Sum-rule bounds on the polarizability of ZnS

ZnS has a bond of 2.08 Å, with z pointing from Zn to S. Ĥ is the Coulomb Hamiltonian of 6 electrons (40 more are frozen) in 6 orbitals: 11σ² 5π⁴ of Hartree–Fock (RHF) in aug-cc-pVDZ, and the 3 virtual combinations spanning their coupled response to an electric field along x. Its rounded integrals define a finite-basis problem, not the continuum one. Energies are in Eh, with totals counted from E(RHF) = −2175.340 Eh. The Fock levels are 11σ −0.380 (63% on S), 5π −0.319 (88% on S), v₁ −0.001, v₂ 0.078 (89% on Zn) and v₃ 0.306. Percentages are uncertified weights of orbitals on atoms and, below, of vectors in excitations i → a of the RHF determinant (only the largest are listed).

ψ is the lowest of 52 ¹A₁ states (in C₂v). An excited state n, at ω above it, has strength s = |⟨n|X|ψ⟩|², where X sums the electrons' coordinates. Bound α_xx = 2Σs/ω in atomic units, from the sums m_k = Σsωᵏ, which are expectation values in ψ, and a sharp floor under ω. Bounds are rounded outwards. Widths are taken from the printed bounds; other table entries, intermediate steps and diagnostics use unrounded values.

X takes ψ into 43 excited ¹B₁ states, as 43% 11σ → v₂, 29% 5π → v₃ and 24% 5π → v₁. The lowest (91% 5π → v₁) has ω ≥ Δ = 0.079. Both ψ and Δ come from an untimed diagonalization, and are then verified. The sums are m₀ = 5.81850, m₁ = 1.72618, m₂ = 0.633151 and m₃ = 0.261433. Putting every ω at Δ gives Unsöld's α_xx ≤ 2m₀/Δ = 11.637/0.079 ≈ 148. The mean is a₁ = m₁/m₀ = 0.29667, so by convexity α_xx ≥ 11.637/0.29667 ≈ 39.2. With the variance b₁² = m₂/m₀ − a₁² ≈ 0.020803, the worst case is a 2×2 matrix with elements a₁, b₁ and a* that has one level at Δ. That needs a* = 0.079 + 0.020803/(0.29667 − 0.079) ≈ 0.1746, so α_xx ≤ 11.637/(0.29667 − 0.020803/0.1746) ≈ 65.6. From m₃ the true element is a₂ ≈ 0.3113, and 11.637/(0.29667 − 0.020803/0.3113) ≈ 50.6 is a lower bound again. In general the sums through m_2k fix k Lanczos steps, and α_xx = 2m₀/(a₁ − b₁²/(a₂ − b₂²/…)). As the derivatives of 1/ω alternate in sign, this is too low when cut off after a_k (Gauss), and too high when closed by the a* that puts a pole at Δ (Radau):
k | a_k | b_k | a* | α_xx ≥ | ≤ | width/middle
1 | 0.2967 | 0.1442 | 0.1746 | 39.2 | 65.6 | 50%
2 | 0.3113 | 0.2138 | 0.4131 | 50.6 | 60.3 | 17%
3 | 0.5830 | 0.2866 | 0.5626 | 56.1 | 59.4 | 5.7%
4 | 0.8368 | 0.4848 | 0.9364 | 57.9 | 59.2 | 2.2%
5 | 1.241 | 0.5696 | 1.143 | 58.72 | 59.12 | 0.68%
6 | 1.397 | 0.5338 | 1.199 | 59.016 | 59.104 | 0.15%
7 | 1.646 | 0.3617 | 0.3719 | 59.075 | 59.096 | 0.036%
8 | 1.277 | 0.4127 | 0.2673 | 59.0800 | 59.0857 | 0.0096%

The 8 steps take 0.3 ms. At k = 2, Gauss puts the rounded strengths 3.057 at 0.160 and 2.762 at 0.448, and Radau 1.382 at 0.079, 3.921 at 0.332 and 0.516 at 0.610. The uncertified spectrum's main lines are 1.25 at 0.079 (91% 5π → v₁), 1.97 at 0.259 (88% 11σ → v₂) and 2.25 at 0.412 (88% 5π → v₃). Radau's pole at Δ gives 58% of its bound, and the real level 54% of α_xx. The upper side has 12% of the unrounded slack. The oscillator strengths sum to 2m₁ = 3.45, against 6 active electrons.

For comparison, coupled Hartree–Fock with all electrons and all of aug-cc-pVDZ gives α_xx = 50.6 (uncertified). At a frequency ν < 0.079, 2/ω becomes 1/(ω − ν) + 1/(ω + ν). At k = 8, the ν² coefficient of α_xx lies in [5318, 5329], and α_xx(ν) in:
ν | k = 1 | k = 2 | k = 8
0.024 | [39.4, 70.3] | [51.5, 64.0] | [62.435, 62.450]
0.047 | [40.2, 90.5] | [54.4, 80.0] | [76.843, 76.931]
0.071 | [41.6, 255.1] | [60.3, 208.5] | [187.6, 191.8]

Changing Zn–S from 2.08 Å, with new orbitals:
Zn–S | Δ | m₀ | a₁ | b₁ | α_xx at k = 1 | at k = 8
1.80 Å | 0.135 | 5.985 | 0.3116 | 0.131 | [38.4, 50.4] | [48.1385, 48.1394]
2.40 Å | 0.040 | 5.559 | 0.3045 | 0.145 | [36.5, 86.8] | [65.754, 65.799]
2.80 Å | 0.027 | 5.518 | 0.3182 | 0.144 | [34.6, 102.9] | [59.043, 59.061]
3.30 Å | 0.014 | 5.958 | 0.3121 | 0.147 | [38.1, 192.1] | [56.50, 56.94]

So α_xx is higher at 2.40 Å than at any other value shown.